An acceptor in a spherical valence band under uniaxial strain

The Luttinger parameters are γ₁ = 1 and γ₂ = γ₃ = 0.1. With spin-3/2 matrices J, in effective atomic units, H = 0.625p² − 0.1(p·J)² + 0.25J_z² − 1/r. Enclose E, the lowest level with F_z = L_z + J_z = 3/2 and odd parity, in the 3D continuum.

Bounds are rounded outwards (lower ones down, upper ones up). Gaps and percentages come from the printed numbers.

The bands' inverse masses are 0.8 and 1.2. At p = 0 the states J_z = 3/2, 1/2, −1/2, −3/2 have energies 0.5625, 0.0625, 0.0625 and 0.5625, so the lowest edge is E₀ = 0.0625. The kinetic energy is ½p·Gp for a 12×12 matrix G, whose symmetric choice has eigenvalues 0.6 (×4), 1.1 (×6) and 1.5 (×2). The momenta commute, so 0.2iε_abc J_c can be added to G_ab for free, which makes them 0.8 (×10) and 2 (×2).

The kinetic energy is at least 0.4p², and the sector's lowest Coulomb level has n = 2, so E ≥ −1/(2·0.8·2²) + 0.0625 ≥ −0.0938. From above, the trial function r e^(−λr) with nℓ, m, spin = 2p, 1, 1/2 has ⟨H⟩ = 0.48λ² − 0.5λ + 0.0625, and λ = 0.52 gives E ≤ −0.0677.

To prove E ≥ ε, show that H − ε has no negative eigenvalue. For a share t of the kinetic energy, write H − ε = [t(p² + λ²)/2 − 1/r] + W. The bracket is diagonal in the Sturmians, which are Coulomb functions with the common exponent λ and ⟨1/r⟩ = 1. Its entries are tλn − 1, with n = radial nodes + ℓ + 1, so only the first few are negative. W is a sum of squares ‖Xψ‖². Projecting each Xψ on a few Sturmians can only lower it, and leaves a finite matrix (Bazley–Fox).

Now every square is projected on n ≤ N + 1 and ℓ ≤ max ℓ + 1. The upper bound is Rayleigh–Ritz's on n ≤ N, with its own λ, and both are checked in interval arithmetic.
N | max ℓ | functions | λ | t | lower | upper | gap/binding | seconds, given λ
2 | 1 | 2 | 0.6 | 0.76 | −0.0753 | −0.0678 | 0.057 | 0.06
3 | 2 | 4 | 0.6 | 0.74 | −0.0715 | −0.0683 | 0.024 | 0.06
4 | 3 | 10 | 0.8 | 0.41 | −0.07048 | −0.06978 | 0.0053 | 0.05
6 | 5 | 26 | 1 | 0.26 | −0.070192 | −0.070131 | 4.6e-4 | 0.05
8 | 6 | 46 | 1 | 0.26 | −0.070156 | −0.0701428 | 1.0e-4 | 0.05
11 | 7 | 92 | 1.2 | 0.18 | −0.0701468 | −0.07014467 | 1.6e-5 | 0.08
15 | 8 | 148 | 1.5 | 0.11 | −0.07014515 | −0.070144808 | 2.6e-6 | 0.09
21 | 9 | 280 | 1.5 | 0.11 | −0.070144854 | −0.070144820 | 2.6e-7 | 0.2
The binding energy obeys 0.132644820 ≤ E₀ − E ≤ 0.132644854, and relative gaps use its lower end. The earlier lower bound falls short of the best upper one by 18% (heaviest mass).

At N = 11 and ε = −0.0701468, W = ½p·(G − 0.18)p + diag(0.5030468, 0.0030468, 0.0030468, 0.5030468).

Keeping only the lowest angular momenta, at N = 11 and the same λ, with t searched afresh:
max ℓ | its weight in ψ at N = 21 (uncertified) | lower | upper
1 | 0.99533 | −0.0763 | −0.0683
3 | 0.00466 | −0.0701528 | −0.0701418
5 | 7.3e-6 | −0.0701468 | −0.07014467

The best Ritz function's moments (uncertified), with the first trial's in brackets, are ⟨1/r⟩ ≈ 0.268 (0.260), ⟨r⟩ ≈ 4.68 (4.81), ⟨p²⟩ ≈ 0.289 (0.270), ⟨J_z⟩ ≈ 0.499 (0.500) and ⟨J_z²⟩ ≈ 0.255 (0.250).

Other levels, bounded the same way:
sector | level | lower | upper | level − E ≥ | ≤
F_z = 3/2, even | 1 | −0.00164 | −0.00155 | 0.06850 | 0.06860
F_z = 1/2, even | 1 | −0.45189 | −0.45185 | −0.38175 | −0.38170
F_z = 1/2, odd | 1 | −0.07037 | −0.07035 | −0.00023 | −0.00020

The sector's lowest level of H + gJ_z² is concave in g, and its slope is the mean ⟨J_z²⟩. So the chords between lower bounds at ±g and E ≤ −0.070144820 enclose that mean.
g | lower at g | lower at −g | mean ≥ | ≤
0.07 | −0.052345200 | −0.088109076 | 0.2542 | 0.2567
0.007 | −0.068359294 | −0.071931971 | 0.25507 | 0.25531
0.0008 | −0.069940713 | −0.070349015 | 0.25513 | 0.25525